Boundary terms in a cluster bound for the Emery model on the CuO chain

Spin-½ holes move on an infinite one-dimensional lattice with sites A and B in each cell. A is copper, and the rest oxygen. Each cell's bonds, with the far end's cell offset in brackets, are A–B, B–A(1). Each site has two bonds.

  H = −Σ_bonds t T_ij + Σ_sites [U d_i + ε n_i],

with T_ij = Σ_σ (c†_iσ c_jσ + h.c.), n_i = n_i↑ + n_i↓ and d_i = n_i↑ n_i↓. Here t = 1; U = 8, ε = 0 on A; U = 3, ε = 4 on B. There are n = 5/8 holes per site, or 5/4 per cell, and e is the ground-state energy per site.

Take the cluster A0 B0 A1 B1 A2, with sites numbered 1 to 5 in that order. Sites are named by position, so B1 is site B of cell 1. Which equalities between the means of equivalent operators raise its lower bound on e most, once the weights of H's own terms are optimized?

Bounds are rounded outwards (lower ones down, upper ones up). Gaps and percentages come from the printed numbers.

Averaging a ground state over the lattice's symmetries keeps its energy and gives equivalent terms equal means. So if a cluster operator h has the same total coefficient, for each type of term, as one cell of H − μ Σ n_i, then 2e − 1.25μ = ⟨h⟩, which is at least the lowest level λ of h over all sectors of particle number and Sᶻ. Each bound has its own best μ, and a cluster's means refer to a mixture of the lowest states of h with the right density. The cluster has the bonds 12 23 34 45. Equal weights give
  h = −0.5(T_12 + T_23 + T_34 + T_45) + (8/3)(d_1 + d_3 + d_5) + 1.5(d_2 + d_4) + 2(n_2 + n_4) − μ[0.5(n_2 + n_4) + (1/3)(n_1 + n_3 + n_5)],
and e ≥ 0.0495 at μ ≈ 2.89. The largest sector has 100 states. Some of the means that should agree are (uncertified)
  d_1 0.020, d_3 0.062;
  T_12 0.696, T_23 0.779.
The optimized weights, at μ = 2.88, round to
  h = −0.62(T_12 + T_45)/2 − 1.38(T_23 + T_34)/2 + 2.12(d_1 + d_5)/2 + 5.88 d_3 + 3(d_2 + d_4)/2 + 1.12(n_2 + n_4)/2 − 0.83(n_1 + n_5)/2 − 2.05 n_3.
With 0, 1, 2, … holes the lowest levels are about 0.00, −2.38, −2.97, −3.444, −3.447, −3.10, −2.42, −1.32, 0.59, 3.21, 7.48. The proved minimum gives e ≥ [−3.4467 + 2.88 × 1.25]/2 ≥ 0.0766. A separate certificate, not shown, has less rounded coefficients, and its own minimum over all particle numbers gives 0.0775.

Upper bounds come from trial states. Uncorrelated sites, filled at random so as to minimize just the on-site terms, have energy 0.5. A Hartree–Fock state (local spins up to 0.44, a net spin of 0.19 per site) gives e ≤ 0.1969. Matrix-product states of bond dimension 16, 40 and 100 give e ≤ 0.1178, 0.1160 and 0.1156. A gap is the distance from a lower bound to 0.1156, relative to the energy 0.5 − 0.1156 = 0.3844 gained over the uncorrelated sites.

If operators F and G are equivalent in the lattice, a multiple of F − G may be added to h, and the best one forces ⟨F⟩ = ⟨G⟩. Below, operators are averaged over the permutations generated by (1 5)(2 4). We write S_i for the spin at i, X_ij = Σ_σ (c†_iσ c_jσ + h.c.) n_i,−σ, Y_ij = Σ_σ (c†_iσ c_jσ + h.c.)(n_i,−σ − n_j,−σ)² and S_ij = ½ c†_i σ c_j + h.c. (σ being the Pauli matrices). For the five types of operator whose means disagree most, among simple ones on up to three orbitals, imposing just the most violated relation gives
  Y_23 − Y_12, with mean 0.090: e ≥ 0.0889;
  S_1·S_23 − S_3·S_12, with mean 0.089: e ≥ 0.0886;
  S_1·S_2 − S_2·S_3, with mean 0.066: e ≥ 0.0875;
  X_32 − X_12, with mean 0.046: e ≥ 0.0885;
  n_3 S_1·S_2 − n_1 S_2·S_3, with mean 0.045: e ≥ 0.0835.
Each step below makes such trials and keeps the best, reoptimizing all coefficients. An arrow is a translation, and ~ another symmetry.
step | F | G | their sites | ⟨F⟩, ⟨G⟩ before | both after | lower bound | its rise as a share of the starting gap
1 | Y_23 | Y_12 | B0 A1 ~ A0 B0 | 0.346, 0.256 | 0.318 | 0.0889 | 30%
2 | X_32 | X_12 | A1 B0 ~ A0 B0 | 0.232, 0.214 | 0.227 | 0.0913 | 6.3%
3 | X_31 | X_13 | A1 A0 ~ A0 A1 | 0.206, 0.156 | 0.177 | 0.0927 | 3.7%
4 | S_1·S_23 | S_3·S_12 | A0 B0 A1 ~ A1 A0 B0 | −0.211, −0.230 | −0.216 | 0.0935 | 2.1%

Optimizing the weights of H's terms imposes 3 relations and gives 0.0775. Whole families, with P_ij = c†_i↑ c†_i↓ c_j↓ c_j↑ + h.c. and R_kij = c†_k↑ c†_k↓ (c_i↓ c_j↑ + c_j↓ c_i↑) + h.c., add to that:
family | more relations | lower bound | share of that gap closed
+ X_ij | 3 | 0.0927 | 40%
+ Y_ij | 1 | 0.0889 | 30%
+ S_k·S_ij | 1 | 0.0886 | 29%
+ S_i·S_j | 1 | 0.0875 | 26%
+ n_i n_j | 1 | 0.0855 | 21%
+ n_k S_i·S_j | 1 | 0.0835 | 16%
+ P_ij | 1 | 0.0790 | 3.9%
+ n_i d_j | 3 | 0.0790 | 3.9%
+ n_k T_ij | 1 | 0.0786 | 2.9%
+ R_kij | 1 | 0.0776 | 0.3%
+ d_k S_i·S_j | 1 | 0.0776 | 0.3%
+ the families on up to two orbitals together | 11 | 0.0935 | 42%
+ the families on up to three orbitals together | 17 | 0.0938 | 43%
The first eight families' largest mismatches at the optimized weights are X_32 0.231 against X_12 0.185; Y_23 0.346 against Y_12 0.256; S_1·S_23 −0.172 against S_3·S_12 −0.261; S_1·S_2 −0.077 against S_2·S_3 −0.143; n_2 n_3 0.240 against n_1 n_2 0.221; n_3 S_1·S_2 −0.053 against n_1 S_2·S_3 −0.098; P_23 0.033 against P_12 0.024; n_1 d_2 0.005 against n_3 d_2 0.003.
The families d_k T_ij and d_i d_j, with two relations in all, gain next to nothing alone and have no row. The last row took 0.2 s from a warm start, and the four chosen relations reach 98% of its gain over their starting point.

The gap 0.0218 of the best bound splits among the terms of H by the difference of their uncertified means:
term | coefficient per site | mean in the bound | in the best trial state | part of the gap
d_i on A | 4 | 0.0376 | 0.0368 | −0.0032
d_i on B | 1.5 | 0.0108 | 0.0105 | −0.0005
n_i on B | 2 | 0.3175 | 0.3070 | −0.0210
T_ij | −1 | 0.7076 | 0.6611 | 0.0465

Result: 0.0938 ≤ e ≤ 0.1156, a gap of 5.7%. The lower bound comes from adding the families on up to three orbitals together, by a separate certificate that is not shown. The best mean-field energy found, 0.1969, is too high by 0.0813 to 0.1031.